Two atoms in a one-dimensional trap with a point barrier

Atoms A and B of masses 1 and 6 move on a continuous line, each in a harmonic trap with ħ = ω = 1, at whose centre sits a fixed point barrier C. Pairs repel by gδ(x − x′), with g(AB) = 1, g(AC) = 1 and g(BC) = 0.5. E is the lowest level of odd parity.

Bounds are rounded outwards (lower ones down, upper ones up). Gaps come from the printed numbers.

In mass-scaled coordinates this is a plane oscillator, where a pair of reduced mass μ makes a δ line of strength γ = g√μ: 1√(6/7) = 0.92582 for AB, 1√1 = 1.0000 for AC and 0.5√6 = 1.2247 for BC. Each ordering fills a wedge of angle φ, with cos²φ = (6/7) × 1/1² = 6/7 (22.208°) for BAC, cos²φ = (6/7) × 6/6² = 1/7 (67.792°) for ABC and φ = 90° for ACB. Free levels are 2, 2, 4, 4, 4, 4, 6, 6, …, and hard cores on all three pairs give 1 + 180°/90.000° in ACB, so 2 ≤ E ≤ 3.

In the free states with (1, 0) and (0, 1) quanta along and across AB, √π V = 0.92582 × [[1, 0], [0, 0]] + 1.0000 × [[6/7, 0.3499], [0.3499, 1/7]] + 1.2247 × [[1/7, −0.3499], [−0.3499, 6/7]] ≈ [[1.958, −0.079], [−0.079, 1.193]], with eigenvalues 1.185 and 1.966, so first order estimates 2 + 1.185/√π = 2.669.

Weinstein weakens each line by letting it act on only n Hermite modes. With G their free resolvent, each negative eigenvalue of 1/γ + G(ε) is a level lifted above ε. Take ε = 2.43 and the mode x exp(−x²/2), which leaves 0.93 for the motion across. On one line G = Γ(−0.215)/2Γ(0.285) = −0.8702. Between lines whose directions differ by θ, √π G = Σⱼ C(2j, j) 4⁻ʲ cos²ʲ⁻¹θ (cos²θ − 2j sin²θ)/(2j + 2 − ε):
AB and AC, θ = 22.208°: √(6/7) × [−1/0.43 + (2/7)/1.57 + (9/98)/3.57 − (135/2744)/7.57 + …], so the whole series gives G = −1.1425
AB and BC, θ = 67.792°: √(1/7) × [−1/0.43 − (11/14)/1.57 − (69/392)/3.57 − (25/784)/5.57 − 0.00535/7.57 + …], so G = −0.6145
AC and BC, θ = 180° − 90.000°: G = 0 at a right angle.
On AB, AC and BC, 1/γ + G = [[1.0801 − 0.8702, −1.1425, −0.6145], [−1.1425, 1.0000 − 0.8702, 0], [−0.6145, 0, 0.8165 − 0.8702]], with eigenvalues −1.15, −0.012 and 1.45. Of two free levels under 2.43, none can stay, so E ≥ 2.43. At 2.48, [[0.354, −1.013, −0.567], [−1.013, 0.274, 0], [−0.567, 0, 0.090]] lifts one of two, too few.

Rayleigh–Ritz with polynomials in each wedge's polar coordinates gives upper bounds. Gaps are relative to the shift from 2, about 0.434.
n | trial functions | lower | upper | gap | time
1 | 6 | 2.433 | 2.489 | 13% | 0.14 s
2 | 18 | 2.4337 | 2.4357 | 0.46% | 0.17 s
4 | 60 | 2.433784 | 2.433796 | 0.0028% | 0.23 s
8 | 126 | 2.4337901 | 2.4337916 | 0.00035% | 0.40 s
16 | 270 | 2.43379119 | 2.43379148 | 6.7×10⁻⁵% | 1.0 s
So 2.43379119 ≤ E ≤ 2.43379148. Eight modes give 2.392 without AB (whose trial ⟨V⟩ is 0.001), 2.237 without AC (whose trial ⟨V⟩ is 0.073) and 2.030 without BC (whose trial ⟨V⟩ is 0.195).

The same methods enclose the other low levels of this symmetry.
level | free | bounds (lower at n = 8) | all cores hard
second | 2 | [2.755728, 2.755743] | 1 + 180°/67.792° ≈ 3.655 in ABC
third | 4 | [4.304200, 4.304203] | 3 + 180°/90.000° ≈ 5.000 in ACB
fourth | 4 | [4.367670, 4.367674] | 1 + 360°/90.000° ≈ 5.000 in ACB
fifth | 4 | [4.643060, 4.643090] | 3 + 180°/67.792° ≈ 5.655 in ABC
sixth | 4 | [4.767449, 4.767467] | 1 + 360°/67.792° ≈ 6.310 in ABC

Scaling all couplings:
g(AB), g(AC), g(BC) | lower at n = 16 | upper
0.1, 0.1, 0.05 | 2.0637199 | 2.0637200
0.5, 0.5, 0.25 | 2.2657260 | 2.2657261
2, 2, 1 | 2.6219576 | 2.6219585
10, 10, 5 | 2.9030363 | 2.9030384